Glauber dynamics of the Ising ferromagnet on the dice lattice

Every site of the dice lattice (each hub site has 6 neighbours; each rim site has 3 neighbours) has a spin + or −. A configuration's weight has a factor 5/3 per bond with equal spins. At rate 1 each site is redrawn given the rest. Bound the generator's least nonzero decay rate Δ, for all large periodic systems whose sides are multiples of 6 cells.

All bounds and ranges are rounded outwards (lower limits down, upper ones up). The percentage width comes from the printed bounds.

Dobrushin's bound. A one-site difference between two coupled copies heals at rate 1. It spreads to a neighbour no faster than its influence, the total variation by which it changes that neighbour's law. So Δ ≥ 1 − Σ influence. Throughout, outside neighbours are treated as independent, even if shared or adjacent, which only adds cases. A site's law, as one neighbour (the partner) changes, with one row for each value of its odds:
other neighbours | odds +:− without the partner | P(+) if the partner is +, − | influence (decimals rounded up)
hub site:
+++++ | 3125:243 | 15625/16354, 625/706 | 0.0702
++++− | 125:27 | 625/706, 25/34 | 900/6001
+++−− | 5:3 | 25/34, 1/2 | 4/17
++−−− | 3:5 | 1/2, 9/34 | 4/17
+−−−− | 27:125 | 9/34, 81/706 | 900/6001
−−−−− | 243:3125 | 81/706, 729/16354 | 0.0702
rim site:
++ | 25:9 | 125/152, 5/8 | 15/76
+− | 1:1 | 5/8, 3/8 | 1/4
−− | 9:25 | 3/8, 27/152 | 15/76
Here weighting hub and rim sites 3:2 multiplies each term by the neighbour's weight over the site's, and 1 − max(4·1/4, (9/2)·4/17) is −1/17, so it fails.

Pairs. Minus the generator is a sum H of projectors hₓ = 1 − (conditional average over site x), which commute unless adjacent, so H² ≥ H + Σ{h,h′} over bonds. Also {h,h′} ≥ −c(th + h′/t) for any t > 0, with c the two sites' maximal correlation given the rest. The largest distinct values:
their odds without each other | joint weights | c²
3125:243, 25:9 | [[78125,16875], [3645,2187]] | 0.0138
3125:243, 1:1 | [[15625,9375], [729,1215]] | 0.0175
125:27, 25:9 | [[3125,675], [405,243]] | 0.0296
125:27, 1:1 | [[625,375], [81,135]] | 54000²/(1000·216·706·510) = 0.0375
5:3, 25:9 | [[125,27], [45,27]] | 2160²/(152·72·170·54) = 15/323
5:3, 1:1 | [[25,15], [9,15]] | 240²/(40·24·34·30) = 1/17
So c ≤ 0.2426. Then weighting hub and rim sites 7:5 multiplies each term by the neighbour's weight over the site's, and 1 − max((30/7)·0.2426, (21/5)·0.2426) is about −0.040, so it fails.

The coefficient of h may depend on the other sites, which h leaves alone. An exact check shows {h,h′} + ah + a′h′ ≥ 0 with these a, listed by the site's odds without its partner, for partner +, −:
hub site: 3125:243 → 0.158, 0.029; 125:27 → 0.184, 0.09; 5:3 → 0.192, 0.158; 3:5 → 0.158, 0.192; 27:125 → 0.09, 0.184; 243:3125 → 0.029, 0.158
rim site: 25:9 → 0.315, 0.265; 1:1 → 0.34, 0.34; 9:25 → 0.265, 0.315
Over its bonds, a site's a add up, for example, to 2·0.09 + 4·0.192 = 0.948 amid ++++−− (hub); 3·0.158 + 3·0.158 = 0.948 amid +++−−− (hub); 4·0.192 + 2·0.09 = 0.948 amid ++−−−− (hub); 5·0.184 + 0.029 = 0.949 amid +−−−−− (hub); 3·0.315 = 0.945 amid +++ (rim); 0.265 + 2·0.34 = 0.945 amid ++− (rim); 2·0.34 + 0.265 = 0.945 amid +−− (rim); 3·0.315 = 0.945 amid −−− (rim). The largest possible sum is 0.949, so Δ ≥ 0.051.

Clusters. A semidefinite program shares the products in H² among the bonds and the connected sets of k sites, so that each set's Σb{h,h′} + Σah is ≥ 0 for every boundary. Then Δ ≥ 1 − Σa, summed over the sets that contain a site.
k | shapes | boundary cases | Δ ≥ (each a constant) | Δ ≥ (each a depends on the neighbours) | unknowns in the latter | seconds
2 | 1 | 18 | fails (≈ −0.029) | 0.0557 | 18 | 0.03
3 | 2 | 90 | 0.0155 | 0.0766 | 61 | 0.2
4 | 4 | 339 | 0.0279 | 0.0906 | 136 | 6
Without the positive products of non-neighbours, k = 4 gives 0.0802.

Upper bound. Δ ≤ ⟨H²⟩/⟨H⟩ for any test function. Take Σεₓuₓ, with u = 1, −1 on +, − and ε of one sign, of size 3:2 on hub and rim sites. With dₓ = hₓuₓ, the ratio is 1 + 2Σ_bonds Re(ε*ε′)⟨dd′⟩/Σ_sites |ε|²⟨d²⟩. Each average lies between its extremes over all boundary conditions of a surrounding patch:
patch | ⟨d²⟩ hub | ⟨d²⟩ rim | ⟨dd′⟩ | Δ ≤
9 sites (0.04 s) | 0.522 to 0.75 | 0.697 to 0.87 | −0.176 to −0.108 | 0.433
14 sites (0.06 s) | 0.564 to 0.716 | 0.741 to 0.85 | −0.167 to −0.117 | 0.364
20 sites (2 s) | 0.6 to 0.696 | 0.769 to 0.825 | −0.158 to −0.129 | 0.278
Per cell, the last is 1 + (−72·0.129)/(9·0.696 + 8·0.825). So 0.0906 ≤ Δ ≤ 0.278, a width of 67% of the upper bound.